Rydberg blockade on a 23-site patch of the maple-leaf lattice, at detuning Δ = 0

23 atoms sit on a triangular grid of spacing 1 (dots are empty):
 .   .   .   1   .   2
   .   .   3   4   5   6
 7   8   9  10  11  12
  13  14  15   .  16   .
 .   .  17  18  19   .
  20  21  22  23   .   .
A radius of 1.9 blockades 75 pairs. No such pair may be doubly excited. In units of half the Rabi frequency, H = −Σ σˣᵢ − Δk on the allowed configurations, where k counts excited atoms and Δ = 0. Bound the lowest energy E₀.

Bounds, including those on Hψ/ψ, ⟨k⟩ and the cliques' levels, are rounded outwards (lower ones down, upper ones up). Widths come from the printed bounds.

Keeping the blockade only inside the cliques {1,3,4,10}, {2,5,6,12}, {7,8,13,14}, {9,15}, {11,16}, {17,20,21}, {18,19,22,23} enlarges the space, which can only lower the energy. Each clique is then a superatom whose drive grows as √size, with lowest level −√4 = −2, −√3 > −1.733 and −√2 > −1.415, so E₀ ≥ −4×2 − 1.733 − 2×1.415 = −12.563.

Off-diagonal elements are ≤ 0, so E₀ ≥ min Hψ/ψ for any ψ > 0 (Barta). The N(k) configurations with k excitations leave at most F(k) atoms free to be excited. Take ψ = 0.55ᵏ. Then Hψ/ψ (last column) is lowest for an excited set that leaves the most free:
k | N | such a set | its free atoms | F | −k/0.55 − 0.55F ≥
0 | 1 | {} | {1…23} | 23 | −12.65
1 | 23 | {7} | {1…6,9,10,11,12,15…23} | 19 | −12.27
2 | 178 | {7,20} | {1…6,9,10,11,12,15,16,18,19,22,23} | 16 | −12.44
3 | 583 | {7,20,23} | {1…6,9,10,11,12,15,16} | 12 | −12.06
4 | 855 | {1,7,9,20} | {2,6,11,12,16,18,19,22,23} | 9 | −12.23
5 | 558 | {1,2,7,9,20} | {11,16,18,19,22,23} | 6 | −12.4
6 | 153 | {1,2,7,9,11,20} | {18,22,23} | 3 | −12.56
7 | 19 | {1,2,7,9,11,18,20} | {} | 0 | −12.73
So this ψ gives E₀ ≥ −12.73. From above, ψ = 0.5ᵏ weights the rows by N×0.25ᵏ ≈ 1, 5.75, 11.1, 9.11, 3.34, 0.545, 0.0374, 0.00116. The unrounded weights give ⟨k⟩ ≥ 2.318, so E₀ ≤ −(2/0.5)⟨k⟩ ≤ −9.27.

Now let ψ be any function of k. Barta gives E₀ ≥ −12.27 if every ratio r(k) = ψ(k+1)/ψ(k) has F(k)r(k) ≤ 12.27 − k/r(k−1). Rounding each down:
  r(0) = 12.27/23 → 0.533
  r(1) = (12.27 − 1/0.533)/19 → 0.547
  r(2) = (12.27 − 2/0.547)/16 → 0.538
  r(3) = (12.27 − 3/0.538)/12 → 0.557
  r(4) = (12.27 − 4/0.557)/9 → 0.565
  r(5) = (12.27 − 5/0.565)/6 → 0.57
  r(6) = (12.27 − 6/0.57)/3 → 0.581
and finally 12.27 − 7/0.581 ≈ 0.22 ≥ 0. This is a tridiagonal eigenproblem with squared off-diagonals (k+1)F(k) = 23, 38, 48, 48, 45, 36, 21. Rayleigh's upper bound replaces F(k) by its mean (k+1)N(k+1)/N(k), giving 23, 2²×178/23 ≈ 31.0, 3²×583/178 ≈ 29.5, 4²×855/583 ≈ 23.5, 5²×558/855 ≈ 16.3, 6²×153/558 ≈ 9.87, 7²×19/153 ≈ 6.08.

Barta's and Rayleigh's bounds, each optimized separately, with parameters counted after symmetry and widths relative to the 9.7219 that driving provably gains:
  ψ(k), from the two tridiagonal eigenvalues (7 parameters): [−12.2635, −9.3254], 30%
  a factor per excited atom (23 parameters, 0.2 s): [−11.9292, −9.6686], 23%
  × a function of k (29 parameters, 0.2 s): [−10.9410, −9.6819], 13%
  × a factor per free atom (51 parameters, 0.9 s): [−9.9999, −9.7180], 2.9%
  eigenvector (all 2370 configurations): [−9.7220, −9.7219]

Elsewhere ψ(k) gives [−4.81, −4.31] at Δ = −4, [−21.02, −16.74] at Δ = 2 and [−141.05, −140.30] at Δ = 20. For large Δ the ends approach −7Δ − 21/Δ and −7Δ − 6.08/Δ.